The best shape of cluster for the Hubbard model on the square lattice at n = 1

Spin-½ electrons move on an infinite two-dimensional lattice. The bond vectors, in the lattice basis, are (1,0), (0,1). Each site has four bonds.

  H = −Σ_bonds t T_ij + Σ_sites (U/2) q_i²,

with T_ij = Σ_σ (c†_iσ c_jσ + h.c.) and q_i = n_i − 1. Here t = 1 and U = 4. There is n = 1 electron per site, and e is the ground-state energy per site.

Which of these clusters of four sites gives the highest lower bound on e? Sites are named by position, so 10 is the site at (1,0).
  (a) 01 02 10 11
  (b) 00 01 02 11
  (c) 00 01 10 11

Bounds are rounded outwards (lower ones down, upper ones up). Gaps come from the printed numbers.

Averaging a ground state over the lattice's symmetries keeps its energy and gives equivalent terms equal means. So if a cluster operator h has the same total coefficient, for each type of term, as one cell of H, then e = ⟨h⟩, which is at least the lowest level λ of h over all sectors of particle number and Sᶻ. Particle–hole symmetry makes a chemical potential unnecessary. A cluster's means refer to the lowest state of h, or to a mixture if there are several. A cell has two bonds, so with the sites numbered as listed, equal weights are:
cluster | bonds | shape | weight of a bond | of a site
(a) | 12 14 34 | path | 2/3 | 1/4
(b) | 12 23 24 | star | 2/3 | 1/4
(c) | 12 13 24 34 | 4-ring | 1/2 | 1/4

Upper bounds come from trial states. Uncorrelated sites, filled at random so as to minimize just the on-site terms, have energy 0. A Hartree–Fock state in a doubled cell (local spins up to 0.35, hardly any net spin) gives e ≤ −0.7969. Separate strips holding 7/8 of the bonds, in matrix-product states of bond dimension 120, give e ≤ −0.7624. A gap is the distance from a lower bound to −0.7969, relative to the energy 0.7969 gained over the uncorrelated sites.

N lists the particle numbers in one optimal mixture, with uncertified probabilities.
cluster | equal weights | optimized weights | gap | N | seconds
(a) | −2.1349 | −1.9618 | 146% | 4 | <0.1
(b) | −1.7204 | −1.5167 | 90% | 2 (0.012), 3 (0.045), 4 (0.886), 5 (0.045), 6 (0.012) | <0.1
(c) | −1.4143 | −1.4143 | 77% | 4 | <0.1

Cluster (c) is best either way. Here a cluster with more bonds always gives the better optimized bound. Reweighting helps (b) most, by 0.2037.

The weights of (a) round to
  h = −(T_12 + T_34)/2 − T_14 + 1.77(q_1² + q_4²)/2 + 0.23(q_2² + q_3²)/2.
With 0, 1, 2, … electrons the lowest levels are about 2.00, −0.02, −1.45, −1.74, −1.962, −1.74, −1.45, −0.02, 2.00. The proved minimum gives e ≥ −1.9618.

The weights of (b) round to
  h = −2(T_12 + T_23 + T_24)/3 + 2 q_2².
The levels are about 2.00, −0.53, −1.517, −1.517, −1.517, −1.517, −1.517, −0.53, 2.00. The proved minimum gives e ≥ −1.5167.

For (c) the weights round to
  h = −2(T_12 + T_13 + T_24 + T_34)/4 + 2(q_1² + q_2² + q_3² + q_4²)/4.
The levels are about 2.00, 0.50, −0.81, −1.10, −1.414, −1.10, −0.81, 0.50, 2.00. The proved minimum gives e ≥ −1.4143.

The gap 0.6174 of (c) splits among the terms of H by the difference of their uncertified means:
term | coefficient per site | mean in the bound | in the best trial state | part of the gap
T_ij | −2 | 0.9337 | 0.6598 | 0.5478
q_i² | 2 | 0.2265 | 0.2613 | 0.0696

Two shapes can share H, each adding its own λ. Pairing (c) with (a) or (b) gains nothing at this precision.

Result: −1.4143 ≤ e ≤ −0.7969, a gap of 77%. The lower bound comes from cluster (c), as worked above.

With U tripled, the optimized bounds become (a) −0.9832, (b) −0.7390 and (c) −0.8174, so now (b) is best.